Ground-state bootstrap of a Fermi–Pasta–Ulam–Tsingou chain with fixed ends

On the whole of ℝ³, with ħ = 1, H = ½(p_x² + p_y² + p_z²) + V and
  V = −0.5[x² + (y − x)² + (z − y)² + z²] + [x⁴ + (y − x)⁴ + (z − y)⁴ + z⁴] + y².
Bound the ground energy E₀ on both sides.

Bounds, including derived ones, are rounded outwards (lower ones down, upper ones up). Widths and growth factors come from the printed numbers, and keep two significant digits.

Expanded, V = 2x⁴ − 4x³y + 6x²y² − 4xy³ + 2y⁴ − 4y³z + 6y²z² − 4yz³ + 2z⁴ − x² + xy + yz − z². The ground state is invariant under (x, y, z) → (−x, −y, −z) and (x, z) → (z, x). The partial derivatives of V are
  V_x = 8x³ − 12x²y + 12xy² − 4y³ − 2x + y
  V_y = −4x³ + 12x²y − 12xy² + 8y³ − 12y²z + 12yz² − 4z³ + x + z
  V_z = −4y³ + 12y²z − 12yz² + 8z³ + y − 2z
Stationarity, ⟨[H, O]⟩ = 0, gives
  O = xp_x: ⟨p_x²⟩ = 8⟨x⁴⟩ − 12⟨x³y⟩ + 12⟨x²y²⟩ − 4⟨xy³⟩ − 2⟨x²⟩ + ⟨xy⟩
  O = yp_y: ⟨p_y²⟩ = −4⟨x³y⟩ + 12⟨x²y²⟩ − 12⟨xy³⟩ + 8⟨y⁴⟩ − 12⟨y³z⟩ + 12⟨y²z²⟩ − 4⟨yz³⟩ + ⟨xy⟩ + ⟨yz⟩
  O = xp_y − yp_x: −4⟨x⁴⟩ + 4⟨x³y⟩ − 4⟨xy³⟩ − 12⟨xy²z⟩ + 12⟨xyz²⟩ − 4⟨xz³⟩ + 4⟨y⁴⟩ + ⟨x²⟩ + 2⟨xy⟩ + ⟨xz⟩ − ⟨y²⟩ = 0
  O = yp_z − zp_y: 4⟨x³z⟩ − 12⟨x²yz⟩ + 12⟨xy²z⟩ − 4⟨y⁴⟩ + 4⟨y³z⟩ − 4⟨yz³⟩ + 4⟨z⁴⟩ − ⟨xz⟩ + ⟨y²⟩ − 2⟨yz⟩ − ⟨z²⟩ = 0
So E₀ = ⟨ε⟩, with ε = 6x⁴ − 12x³y + 18x²y² − 12xy³ + 6y⁴ − 12y³z + 18y²z² − 12yz³ + 6z⁴ − 2x² + 2xy + 2yz − 2z².

Every state has ⟨O†O⟩ ≥ 0, and the ground state also has ⟨O†[H, O]⟩ ≥ 0, as O cannot lower its energy. For O = ∂_x + W, with a polynomial W, these are ⟨P⟩ ≥ 0 and ⟨N⟩ ≥ 0, where
  P = xV_x + W² − W_x, N = ½V_xx − 2WV_x + 0.5|∇W|², and likewise in the other variables.

From below:
  O = ∂_x + 1.3x − 0.4y − 0.1z: P₁ = 8x⁴ − 12x³y + 12x²y² − 4xy³ − 0.31x² − 0.04xy − 0.26xz + 0.16y² + 0.08yz + 0.01z² − 1.3
  O = ∂_y − 0.4x + 2y − 0.4z: P₂ = −4x³y + 12x²y² − 12xy³ + 8y⁴ − 12y³z + 12y²z² − 4yz³ + 0.16x² − 0.6xy + 0.32xz + 4y² − 0.6yz + 0.16z² − 2
  O = ∂_z − 0.1x − 0.4y + 1.3z: P₃ = −4y³z + 12y²z² − 12yz³ + 8z⁴ + 0.01x² + 0.08xy − 0.26xz + 0.16y² − 0.04yz − 0.31z² − 1.3
  ε − 0.5P₁ − 0.5P₂ − 0.5P₃ = 2x⁴ − 4x³y + 6x²y² − 4xy³ + 2y⁴ − 4y³z + 6y²z² − 4yz³ + 2z⁴ − 1.93x² + 2.28xy + 0.1xz − 2.16y² + 2.28yz − 1.93z² + 2.3
This equals 1.3 + vᵀGv, where the positive pivots of G's Gaussian elimination show that it is a sum of squares:
  v = (z², yz, y², xz, xy, x², 1), G = [2, −2, 1, 0, −0.15, −0.05, −0.965; −2, 4, −2, 0.15, 0.2, −0.15, 1.14; 1, −2, 2, −0.2, −2, 1, −1.08; 0, 0.15, −0.2, 0.1, 0.15, 0, 0.05; −0.15, 0.2, −2, 0.15, 4, −2, 1.14; −0.05, −0.15, 1, 0, −2, 2, −0.965; −0.965, 1.14, −1.08, 0.05, 1.14, −0.965, 1], pivots ≈ 2.0, 2.0, 1.0, 0.073, 0.26, 0.87, 0.018
Hence E₀ ≥ 1.3.

From above:
  O = ∂_x + 3.8x − 0.1y − 0.1z: N₄ = −60.8x⁴ + 92.8x³y + 1.6x³z − 93.6x²y² − 2.4x²yz + 32.8xy³ + 2.4xy²z − 0.8y⁴ − 0.8y³z + 27.2x² − 20xy − 0.4xz + 6.2y² + 0.2yz + 6.23
  O = ∂_y − 0.1x + 4.1y − 0.1z: N₅ = −0.8x⁴ + 35.2x³y − 0.8x³z − 100.8x²y² + 2.4x²yz + 100xy³ − 4.8xy²z + 2.4xyz² − 0.8xz³ − 65.6y⁴ + 100y³z − 100.8y²z² + 35.2yz³ − 0.8z⁴ + 6.2x² − 20.2xy + 0.4xz + 12y² − 20.2yz + 6.2z² + 8.415
  O = ∂_z − 0.1x − 0.1y + 3.8z: N₆ = −0.8xy³ + 2.4xy²z − 2.4xyz² + 1.6xz³ − 0.8y⁴ + 32.8y³z − 93.6y²z² + 92.8yz³ − 60.8z⁴ + 0.2xy − 0.4xz + 6.2y² − 20yz + 27.2z² + 6.23
  −ε − 0.12N₄ − 0.12N₅ − 0.12N₆ = 1.392x⁴ − 3.36x³y − 0.096x³z + 5.328x²y² − 3.84xy³ − 0.096xz³ + 2.064y⁴ − 3.84y³z + 5.328y²z² − 3.36yz³ + 1.392z⁴ − 2.008x² + 2.8xy + 0.048xz − 2.928y² + 2.8yz − 2.008z² − 2.505
This equals −4.1 + vᵀGv:
  v = (z², yz, y², xz, xy, x², 1), G = [1.392, −1.68, 0.92, −0.048, −0.08, −0.05, −1.004; −1.68, 3.488, −1.92, 0.08, 0.1, −0.08, 1.4; 0.92, −1.92, 2.064, −0.1, −1.92, 0.92, −1.464; −0.048, 0.08, −0.1, 0.1, 0.08, −0.048, 0.024; −0.08, 0.1, −1.92, 0.08, 3.488, −1.68, 1.4; −0.05, −0.08, 0.92, −0.048, −1.68, 1.392, −1.004; −1.004, 1.4, −1.464, 0.024, 1.4, −1.004, 1.595], pivots ≈ 1.4, 1.5, 1.0, 0.095, 0.021, 0.44, 0.055
Hence E₀ ≤ 4.1.

Give weight 1 to x, y and z and weight 2 to each momentum. Both conditions, for all O up to a total weight, and stationarity, for products of two such O, form a semidefinite program in the moments. Its least and greatest ⟨H⟩ bound E₀, and its duals are checked exactly. The width between the bounds is relative to the zero-point energy, E₀ − min V ≈ 2.63.

constraints | free moments | lower | upper | width | seconds
⟨V⟩ with position moments only | 13 | −0.2501 | none | — | 0.03
weight 2, without ⟨O†[H, O]⟩ ≥ 0 | 12 | 1.39 | none | — | 0.04
weight 2 (13 operators) | 12 | 1.39 | 3.72 | 0.89 | 0.07
weight 3 (32 operators) | 32 | 2.368 | 2.50 | 0.050 | 0.2
weight 4 (71 operators) | 65 | 2.379232 | 2.3814 | 8.2×10⁻⁴ | 1
weight 5 (140 operators) | 129 | 2.37931018 | 2.3793169 | 2.6×10⁻⁶ | 8
weight 6 (259 operators) | 225 | 2.37931076 | 2.37931082 | 2.3×10⁻⁸ | 81

Trial states give E₀ ≤ 2.60 (Hartree product) and E₀ ≤ 2.37931078 (24 oscillator states a variable). The bootstrap's upper bound passes the first at weight 3.

With constraints left out at weight 4, each bound's distance from the opposite end of the best interval, [2.37931076, 2.37931078], grows by the factor in brackets:

restriction | lower | upper
momenta appear in no product | 2.356 (×300) | 3.47 (×520)
no O above weight 2 mixes three variables | 2.37919 (×1.5) | 2.3820 (×1.3)
⟨O†[H, O]⟩ ≥ 0 only to weight 3, stationarity kept | 2.368 (×140) | 2.50 (×58)
no O of weight 4 acts on x or z | 2.3704 (×110) | 2.49 (×53)
no O of weight 4 acts on y | 2.3766 (×34) | 2.432 (×25)

The same constraints bound other means. The further columns are uncertified.

mean of | certified at weight 4 | a loose optimum at weight 2, without ⟨O†[H, O]⟩ ≥ 0 | Hartree product state
x² | [0.26577, 0.26667] | 0.4189 | 0.23
y² | [0.22150, 0.22209] | 0.28 | 0.16
xy | [0.06712, 0.06764] | 0.086 | 0 within 10⁻⁴
xz | [0.03056, 0.03135] | 0.047 | 0 within 10⁻⁴
x⁴ | [0.19207, 0.19250] | 0.1775 | 0.14
p_x² | [1.0518, 1.0531] | 0.64 | 1.12

The loose optimum has ⟨x⁴⟩/⟨x²⟩² = 1.01, while the true ratio is in [2.700, 2.726]. O = x + 0.92y + z − 0.07x³ − 0.05x²y − 0.01x²z − 0.01xz² − 0.05yz² − 0.07z³ has zero mean, ⟨O[H, O]⟩ ≤ 1.2797 and ⟨O²⟩ ≥ 0.9287, so E₁ − E₀ ≤ 1.378 (diagonalization gives 1.374). The variance of x is at least 0.265, so the dipole sum rule makes its polarizability at least 4 × 0.265² ≥ 0.280.